Six strictly correlated electrons in a row of three model atoms

On a continuous line, the density ρ is a sum of normalized peaks, with weights 3 for exp(−1.5|x|), 1 for exp(−2|x − 3|) and 2 for exp(−3|x − 6|). Pairs at distance d repel with w = 1/d − 1/√(d² + 16). V is the least mean repulsion of any plan, a joint distribution of the six positions with density ρ.

Bounds on the repulsion are rounded outwards (lower ones down, upper ones up). Gaps come from the printed numbers.

Let N(x) be the mean number to the left of x. For falling, convex w, Seidl's plan is optimal (Colombo, De Pascale and Di Marino): draw t uniformly from (0, 1), and put the electrons where N(x) = t, t + 1, t + 2, t + 3, t + 4 and t + 5. It keeps the count in every interval as steady as whole numbers allow. Here the electrons' territories meet at x = −0.27, 0.27, 2.03, 4.68 and 6.00.

To bound its energy, cut t into K equal slices. Since w is convex, a pair's mean repulsion in a slice is at least w at its mean distance (Jensen), and at most the chord of w there, drawn across all distances that the positions' ranges allow (w at the least, if they are unbounded). For K = 5, with the chords from unrounded positions:
t | ranges of the positions | mean positions | repulsion ≥ | ≤
0 to 0.2 | −∞ to −1.34, −0.27 to −0.15, 0.27 to 0.42, 2.03 to 2.61, 4.68 to 5.47, 6.00 to 6.07 | −2.010, −0.208, 0.340, 2.355, 5.199, 6.036 | 3.98 | 5.04
0.2 to 0.4 | −1.34 to −0.88, −0.15 to −0.05, 0.42 to 0.61, 2.61 to 2.91, 5.47 to 5.70, 6.07 to 6.17 | −1.09, −0.10, 0.51, 2.77, 5.60, 6.12 | 5.10 | 5.52
0.4 to 0.6 | −0.88 to −0.61, −0.05 to 0.05, 0.61 to 0.87, 2.91 to 3.13, 5.70 to 5.83, 6.17 to 6.31 | −0.737, −0.001, 0.730, 3.018, 5.768, 6.234 | 5.46 | 5.86
0.6 to 0.8 | −0.61 to −0.42, 0.05 to 0.15, 0.87 to 1.29, 3.13 to 3.48, 5.83 to 5.93, 6.31 to 6.54 | −0.511, 0.095, 1.061, 3.283, 5.881, 6.408 | 5.16 | 5.58
0.8 to 1 | −0.42 to −0.27, 0.15 to 0.27, 1.29 to 2.03, 3.48 to 4.68, 5.93 to 6.00, 6.54 to ∞ | −0.34, 0.21, 1.64, 3.91, 5.96, 6.87 | 4.14 | 5.47

Averaging over the slices, with the last upper bound standing for V in gap/V:
K | V ≥ | V ≤ | gap/V | time
1 | 4.26 | no bound | – | 0.02 s
2 | 4.54 | 9.37 | 99.79% | 0.03 s
5 | 4.768 | 5.494 | 15% | 0.05 s
20 | 4.833 | 4.891 | 1.2% | 0.2 s
100 | 4.8394 | 4.8433 | 0.081% | 0.8 s
500 | 4.83986 | 4.84019 | 0.0068% | 4 s

The dual certificate is the Kantorovich potential u, whose slope at x is the leftward force from the other electrons when one is at x. With u(−∞) = 0, uncertified and from unrounded positions:
x | ρ | N(x) | the others | u′ | u
−3 | 0.025 | 0.017 | −0.3, 0.3, 2.1, 4.8, 6.0 | 0.21 | 0.34
−2 | 0.11 | 0.075 | −0.2, 0.3, 2.3, 5.2, 6.0 | 0.50 | 0.66
−1 | 0.50 | 0.335 | −0.1, 0.5, 2.8, 5.6, 6.1 | 1.63 | 1.59
0 | 2.3 | 1.501 | −0.7, 0.7, 3.0, 5.8, 6.2 | 0.13 | 4.17
1 | 0.52 | 2.674 | −0.5, 0.1, 3.2, 5.9, 6.4 | −1.36 | 1.88
2 | 0.25 | 2.993 | −0.3, 0.3, 4.6, 6.0, 7.7 | −0.30 | 1.21
3 | 1.0 | 3.483 | −0.8, 0.0, 0.7, 5.8, 6.2 | −0.12 | 1.01
4 | 0.15 | 3.931 | −0.3, 0.2, 1.7, 6.0, 6.9 | 0.08 | 0.95
5 | 0.17 | 4.040 | −2.4, −0.2, 0.3, 2.2, 6.0 | 0.81 | 1.30
6 | 3.0 | 4.999 | −0.3, 0.3, 2.0, 4.7, 8.2 | −0.42 | 3.82
7 | 0.15 | 5.950 | −0.3, 0.2, 1.8, 4.1, 6.0 | −1.08 | 1.03

Moving the peaks, with their shapes fixed (K = 200):
centres | V ≥ | V ≤
0, 1.5, 3 | 7.5803 | 7.5820
0, 2.25, 4.5 | 5.6524 | 5.6539
0, 4.5, 9 | 4.2377 | 4.2391
0, 6, 12 | 4.0420 | 4.0435